Density-matrix conditions for a six-site cluster with six bonds in the attractive Hubbard model

The six sites have one orbital each, and the six bonds are 1–2–3–4, 1–6, 2–4 and 2–5. The Hamiltonian is H = −t Σ hᵢⱼ + U Σ nᵢ↑nᵢ↓, where hᵢⱼ = Σσ (c†ᵢσ cⱼσ + h.c.) hops along a bond. Here t = −1 and U = −2, so energies are in units of |t|.

We bound E₀, the lowest energy of this finite lattice model with six electrons and any spin, by minimizing ⟨H⟩ under conditions that every two-electron density matrix obeys. The dual solutions are verified in interval arithmetic.

Bounds are rounded outwards (lower ones down, upper ones up, after a tiny safety margin that can shift even round values). Gaps, gains and their percentages come from the printed numbers, and those marked ≤ are rounded up.

The one-electron levels are −1.920, −1, −0.751, 0.291, 1 and 2.380, so six free electrons close a shell below a gap of 1.042. The best determinant found gives E₀ ≤ −10.6199 and a Lanczos vector of spin 0 over 400 determinants gives E₀ ≤ −11.0020, a correlation energy of 0.3821.

Averaged over spin rotations and the symmetry (3↔4), the one- and two-electron density matrices have 237 distinct entries, which fix ⟨H⟩ and are tied by ⟨Σnᵢ⟩ = 6 and ⟨c†c(Σnᵢ − 6)⟩ = 0. Condition D asks for ⟨A†A⟩ ≥ 0 for every combination A of products cc, which gives blocks of 21 singlet and 15 triplet pairs. Alone, it lets all 15 electron pairs take the ground state of two electrons with the one-body terms divided by 5. That energy is at least −2.1893 for a singlet and −0.5841 for a triplet, so E₀ ≥ 15×(−2.1893) = −32.8395. This puts 4.56 electrons in one orbital.

Q does the same for c†c†, and G for c†c less a constant, with 36 charge and 36 spin operators. T1 and T2 ask for ⟨A†A + AA†⟩ ≥ 0 with A made of ccc or of c†cc, in which three-electron terms cancel; T2 has 216 spin-½ and 90 spin-3/2 operators. Symmetry splits the blocks further.

conditions | largest block | seconds | E₀ ≥ | gap/correlation energy
DQ | 16 | 0.07 | −30.001 | 4972%
DG | 26 | 0.1 | −11.0460 | 12%
DQG | 26 | 0.2 | −11.0351 | 8.7%
DQG + T1 | 45 | 0.3 | −11.0120 | 2.6%
DQG + T2 terms within a bond | 32 | 0.2 | −11.0343 | 8.5%
DQG + T2 terms on any two sites | 68 | 0.3 | −11.0141 | 3.2%
DQG + T1 + T2 | 140 | 1.3 | −11.0031 | 0.29%

The optima found violate the missing conditions by these lowest eigenvalues, for A with a unit vector of coefficients over distinct products of spin orbitals.

optimum | Q (singlet, triplet) | G (charge, spin) | T1 (spin ½, 3/2) | T2 (spin ½, 3/2)
D | −1.5, −1.5 | −2.6, −9.1 | −1.8, −1.8 | −9.1, −9.1
DQ | imposed | ≈ 0, −2.0 | −0.50, −0.50 | −2.0, −2.0
DG | −0.019, −0.0018 | imposed | −0.022, −0.0057 | −0.028, −0.017
DQG | imposed | imposed | −0.010, −0.0042 | −0.013, −0.0083
DQG + T1 | imposed | imposed | imposed | −0.0028, −0.0022

A most violated T2 operator at the DQG optimum has 4%, 64% and 32% of its weight on one, two and three sites. Of the 0.0320 that T1 and T2 gain together, T1 alone brings 72% and T2 within bonds 3%. Taking one block out of DQG lowers its unrounded bound by 18.965 for G's spin block, 0.018 for D's singlets, 0.010 for Q's singlets and 0.008 for G's charge block, and by under 0.001 for D's triplets or Q's triplets. Some of the uncertified optimal moments compare with the symmetry-averaged trial state's as follows.

moment | DQ | DQG | all five | trial state
⟨n₁⟩ | 1.000 | 0.921 | 0.919 | 0.919
⟨n₂⟩ | 1.000 | 1.205 | 1.217 | 1.218
⟨n₃⟩ | 1.000 | 1.192 | 1.197 | 1.197
⟨n₅⟩ | 1.000 | 0.367 | 0.339 | 0.337
⟨n₆⟩ | 1.000 | 1.122 | 1.131 | 1.131
⟨n₁↑n₁↓⟩ | 2.500 | 0.305 | 0.302 | 0.301
⟨n₂↑n₂↓⟩ | 2.500 | 0.423 | 0.415 | 0.415
⟨n₃↑n₃↓⟩ | 2.500 | 0.432 | 0.430 | 0.429
⟨n₅↑n₅↓⟩ | 2.500 | 0.088 | 0.070 | 0.069
⟨n₆↑n₆↓⟩ | 2.500 | 0.422 | 0.424 | 0.424
⟨h₁₂⟩ | 0.000 | −0.700 | −0.677 | −0.675
⟨h₁₆⟩ | 0.000 | −1.669 | −1.685 | −1.686
⟨h₂₃⟩ | 0.000 | −0.919 | −0.930 | −0.931
⟨h₂₅⟩ | 0.000 | −1.139 | −1.147 | −1.147
⟨h₃₄⟩ | 0.000 | −1.486 | −1.495 | −1.495
⟨S₁·S₂⟩ | 0.000 | −0.032 | −0.038 | −0.039
⟨S₁·S₆⟩ | 0.000 | −0.181 | −0.185 | −0.186
⟨S₂·S₃⟩ | 0.000 | −0.068 | −0.073 | −0.073
⟨S₂·S₅⟩ | 0.000 | −0.092 | −0.100 | −0.100
natural occupation 2 | 1.000 | 1.935 | 1.944 | 1.945
natural occupation 3 | 1.000 | 1.882 | 1.895 | 1.897
natural occupation 4 | 1.000 | 0.101 | 0.099 | 0.098
natural occupation 5 | 1.000 | 0.085 | 0.068 | 0.067

As the electron number N varies, the first three rungs give these lower bounds.

N | best determinant | trial spin | E₀ ≤ | DQ | DG | DQG | last gap/correlation energy
2 | −4.54252 | 0 | −4.65035 | −4.65036 | −4.65036 | −4.65036 | ≤0.01%
3 | −5.668 | 1/2 | −5.802 | −8.286 | −6.095 | −6.077 | 205%
4 | −7.802 | 0 | −8.039 | −13.868 | −8.062 | −8.057 | 7.6%
5 | −8.864 | 1/2 | −9.113 | −21.369 | −9.515 | −9.427 | 126%
6 | −10.6199 | 0 | −11.0020 | −30.001 | −11.0460 | −11.0351 | 8.7%
7 | −11.012 | 1/2 | −11.362 | −23.172 | −11.860 | −11.693 | 95%
8 | −12.359 | 0 | −12.683 | −17.922 | −12.737 | −12.700 | 5.2%